One electron on the bare nuclei of C₂H₃N (SMILES C#CN)

The 6 nuclei of C₂H₃N are fixed by this idealized Z-matrix, in bohr and degrees:
C1
C2 C1 2.25
N3 C2 2.75 C1 180
H4 C1 2 C2 180
H5 N3 1.9 C2 114
H6 N3 1.9 C2 114 H5 125
One nonrelativistic electron in ℝ³ has H = −½Δ − Σ Zᵢ/rᵢ in atomic units. We enclose the deepest levels of this ion, C₂H₃N²¹⁺.

Bounds are rounded outwards (lower ones down, upper ones up). Percentages come from the printed numbers.

Near a nucleus Z, the other 5 attract by Φ + U₁ + U₂ + …, where the multipole Uₗ has the angular mean square (Mₗrˡ)²/(2l+1), so M₁ is the field. Its 1s level should be near e = −Z²/2 − Φ. Distances are shown rounded, but all sums use them unrounded.
C1: Φ = 6/2.25 + 7/5 + 1/2 + 2×1/6.03 ≈ 4.898, so e ≈ −22.898. The fields, 1.2 from C2, 0.28 from N3, 0.25 from H4, 0.028 from H5 and 1 more, combine to M₁ = 1.27; M₂ = 0.716 and M₃ = 0.184.
C2: Φ = 6/2.25 + 7/2.75 + 1/4.25 + 2×1/3.93 ≈ 5.957, so e ≈ −23.957. The fields, 1.2 from C1, 0.93 from N3, 0.065 from H5, 0.065 from H6 and 1 more, combine to M₁ = 0.200; M₂ = 0.900 and M₃ = 0.111.
N3: Φ = 6/5 + 6/2.75 + 1/7 + 2×1/1.9 ≈ 4.577, so e ≈ −29.077. The fields, 0.79 from C2, 0.28 from H5, 0.28 from H6, 0.24 from C1 and 1 more, combine to M₁ = 0.861; M₂ = 0.305 and M₃ = 0.213.

Cutting space into disjoint balls and their exterior, with Neumann conditions, lowers every level. For a nucleus alone in a ball of radius d, the slopes of hydrogen's regular s and p solutions at Zd give floors, in units of Z²: N (d = 0.8) has its first two levels above −0.503×49 and −0.181×49; C (d = 0.9) has its first two levels above −0.504×36 and −0.183×36; H (d = 0.6) has no level under −2.557. In C2's ball the others attract by at most Σ Z/(distance − 0.9) ≈ 6/1.35 + 7/1.85 + 1/3.35 + 2×1/3.03, which rounds up to 9.2. The exterior's potential is harmonic, so it is lowest on some ball's surface. For each ball, here are that attraction, the floors under its first two levels, and the floor under the potential on its surface.
ball | others | first | second | surface
C1 | 7.5 | −25.7 | −14.1 | −14.2
C2 | 9.2 | −27.4 | −15.8 | −15.9
N3 | 6.5 | −31.2 | −15.4 | −15.3
H5 (the worst H) | 8.9 | −11.5 | – | −10.6
So at most 3 levels lie under ρ = −15.9, set by C2's surface, and the ground energy is at least −31.2, against −242 for the united atom.

With that count, Temple's lower bound lies about σ²/(−15.9 − e) under the energy of a trial function with variance σ². A plain 1s has σ² ≈ M₁²/Z² + 9M₂²/2Z⁴ + 45M₃²/Z⁶. The factor 1 + Σ Uₗ(1/(lZ²) + r/((l+1)Z)), over l ≤ L, cancels those multipoles and gains about 9M₁²/4Z⁴ + 15M₂²/2Z⁶ + 525M₃²/8Z⁸.
C1: σ² ≈ 1.27²/36 + 0.716²/288 + 0.184²/1037 ≈ 0.047, and with every remainder bounded it is at most 0.047, costing 0.047/7.00 = 0.0067. Polarizing gains 0.0028 + 8.2×10⁻⁵ + 1.3×10⁻⁶, and leaves σ² ≤ 0.0025, 0.00021, 0.00014 for L = 1, 2, 3.
C2: σ² ≈ 0.200²/36 + 0.900²/288 + 0.111²/1037 ≈ 0.0039, and with every remainder bounded it is at most 0.0041, costing 0.0041/8.06 = 0.00051. Polarizing gains 6.9×10⁻⁵ + 0.00013 + 4.8×10⁻⁷, and leaves σ² ≤ 0.0030, 4.9×10⁻⁵, 3.0×10⁻⁵ for L = 1, 2, 3.
N3: σ² ≈ 0.861²/49 + 0.305²/534 + 0.213²/2614 ≈ 0.015, and with every remainder bounded it is at most 0.016, costing 0.016/13.2 = 0.0012. Polarizing gains 0.00069 + 5.9×10⁻⁶ + 5.2×10⁻⁷, and leaves σ² ≤ 0.00024, 2.9×10⁻⁵, 6.8×10⁻⁶ for L = 1, 2, 3.

Lehmann's method treats the 3 functions together: if (H−λ)(H−ρ) is negative on the span of m of them, m levels lie between λ and ρ. Terms between sites are bounded by Cauchy–Schwarz. This and Ritz's upper bounds take 0.2 s of interval arithmetic. The table has each level's enclosure without polarization, its widths before rounding as L grows, and the best enclosure.
level | near | L=0 | widths at L=1, 2, 3 | best | width/Φ
1 | N3 | [−29.0785, −29.0773] | 2×10⁻⁵, 2×10⁻⁶, 5×10⁻⁷ | [−29.0780096, −29.0780090] | 1×10⁻⁵%
2 | C2 | [−23.95720, −23.95668] | 0.0004, 1×10⁻⁵, 8×10⁻⁶ | [−23.956895, −23.956886] | 0.0002%
3 | C1 | [−22.9052, −22.8984] | 0.0004, 4×10⁻⁵, 3×10⁻⁵ | [−22.90138, −22.90134] | 0.0008%

The C levels spread over at least 1.05, from C2 up to C1. To more digits C1's e is in [−22.8984462, −22.8984461], so level 3 lies between 0.00289 and 0.00294 below it. The balls' −31.2 was 7.3% too low.